A lower bound from overlapping impurity models for a C₁₄H₁₄ non-Kekulé diradical with one hexagon in the Hubbard model

The molecule is C₁₄H₁₄, with the SMILES [CH2]c1cc([CH2])cc(C=C(C=C)C=C)c1. Its 14 carbons, numbered in that order, have one π orbital each, and the 14 bonds are 1–2–3–4–5, 6–7–8–9–10–11, 12–13, 2–14, 4–6, 7–14 and 9–12. The Hamiltonian is H = −t Σ hᵢⱼ + U Σ nᵢ↑nᵢ↓, where hᵢⱼ = Σσ (c†ᵢσ cⱼσ + h.c.) hops along a bond. Here t = 1 and U = 1.5, so energies are in units of t.

We bound E₀, the lowest energy of this finite lattice model with 14 π electrons, by writing H as small impurity models plus free electrons.

Bounds are rounded outwards (lower ones down, upper ones up). Gaps and their percentages come from the printed numbers.

The Hückel levels are ±2.284, ±1.950, ±1.414, ±1.346, ±1, ±0.408 and 0 (twice), so 14 free electrons leave an open shell, with two in the two orbitals at 0. The best determinant found, with Sᶻ = 1, gives −11.989 and a matrix-product state of bond dimension 320 gives E₀ ≤ −12.499. The difference, 0.510, serves as the correlation energy.

Let P be the spin-summed density matrix of free electrons at a temperature τ. For τ = 0.3, the best of seven tried for single atoms, the chemical potential is 0.00 and the occupations, each rounded from its full value, are over 1.99 (×2), 1.98 (×2), 1.93, 1.59, 1.00 (×2), 0.41, 0.07, 0.02 (×2) and under 0.01 (×2). In P, atom i is tied to just one other orbital, its bath fᵢ ∝ Σ Pᵢⱼcⱼ over j ≠ i. Since 1.5n↑n↓ = 0.75(n − 1)² + 0.75(n − 1), we take from H, for each atom, the two-orbital piece 0.75(nᵢ − 1)² − vΣσ(c†ᵢσfᵢσ + h.c.), with fᵢ normalized. What remains has no interaction, and the lowest energies of all the parts add up to a lower bound, although the fᵢ overlap. A piece's lowest energy is 0.375 − √(0.140625 + 4v²). Below, fᵢ is row i of 100P, rounded and without its smallest entries, for the first of the equivalent atoms; v is tuned; and the slack is the piece's mean in the symmetry-averaged trial state less its bound.

atoms | fᵢ ∝ | v | energy ≥ | slack
1, 5 | 61c₂ − 9c₇ − 8c₄ + 3c₉ | 0.18 | −0.1449 | 0.101
2, 4 | 61c₁ + 53c₃ + 52c₁₄ − 17c₆ − 8c₅ − 6c₈ | 1.14 | −1.9357 | 0.042
3 | 53c₂ + 53c₄ − 18c₇ + 6c₉ − 3c₁₁ − 3c₁₃ | 0.17 | −0.1312 | 0.119
6, 14 | 56c₇ + 52c₄ − 17c₂ − 12c₉ + 6c₁₁ + 6c₁₃ | 0.23 | −0.2185 | 0.103
7 | 56c₆ + 56c₁₄ + 50c₈ − 18c₃ − 9c₁ − 9c₅ − 8c₁₀ − 8c₁₂ | 0.63 | −0.9397 | 0.036
8 | 59c₉ + 50c₇ − 19c₁₁ − 19c₁₃ − 6c₂ − 6c₄ | 0.24 | −0.2342 | 0.072
9 | 59c₈ + 48c₁₀ + 48c₁₂ − 12c₆ − 12c₁₄ + 6c₃ + 3c₁ + 3c₅ | 0.38 | −0.4725 | 0.059
10, 12 | 80c₁₁ + 48c₉ − 13c₁₃ − 8c₇ | 0.61 | −0.9014 | 0.025
11, 13 | 80c₁₀ − 19c₈ − 13c₁₂ + 6c₆ + 6c₁₄ − 3c₃ | 0.26 | −0.2662 | 0.038

The 14 pieces add up to at least −8.711. H's one-body matrix less theirs has eigenvalues e = ±1.2358, ±0.8051, ±0.2657, ±0.1111, ±0.0018, ±0.0006 and 0 (twice), and the remainder is Σ e(n − 1) over those orbitals. With 14 electrons Σ e(n − 1) is at least −4.841, so E₀ ≥ −4.841 − 8.711 = −13.552. The 14 pieces' slacks add up to 0.904, which is 86% of the 1.053 between this and the upper bound.

With P unrounded, τ sets how far the baths reach. A piece can also be a bond with its baths (orthogonalized to it and each other), any one-body terms and tuned shares of U. Each bound is found and verified in about 0.2 s for atoms and 0.9 s for bonds, and gaps are shares of the correlation energy.

τ | neighbours' share of Σ Pᵢⱼ², i ≠ j | E₀ ≥ from 14 atoms | gap | E₀ ≥ from 14 bonds | gap
0.1 | 89% | −13.734 | 242% | −12.836 | 66%
0.2 | 92% | −13.609 | 218% | −12.849 | 69%
0.3 | 94% | −13.532 | 203% | −12.868 | 72%
0.5 | 97% | −13.577 | 211% | −12.856 | 70%
0.7 | 98% | −13.690 | 234% | −12.846 | 68%
1 | 99% | −13.826 | 260% | −12.867 | 72%
2 | 99.9% | −14.002 | 295% | −12.945 | 87%

At τ = 0.1, the 18 connected triples with their baths (up to six orbitals, 33 s) give E₀ ≥ −12.623, a gap of 24%. Without baths, the bounds and gaps are −16.807 (845%) for atoms, −15.377 (564%) for bonds, −14.070 (308%) for triples and −13.360 (169%) for connected sets of four. At best, −12.623 ≤ E₀ ≤ −12.499. At other U, the best of those temperatures give:

U | best determinant | E₀ ≤ | τ | E₀ ≥ from atoms | gap | τ | E₀ ≥ from bonds | gap
0.5 | −15.178 | −15.238 | 0.1 | −15.555 | 528% | 0.1 | −15.335 | 162%
1 | −13.568 | −13.803 | 0.2 | −14.489 | 292% | 0.1 | −14.011 | 89%
2 | −10.513 | −11.324 | 0.5 | −12.654 | 164% | 0.7 | −11.769 | 55%
4 | −6.468 | −7.802 | 1 | −9.806 | 150% | 1 | −8.451 | 49%
8 | −3.430 | −4.459 | 2 | −6.302 | 179% | 2 | −4.998 | 52%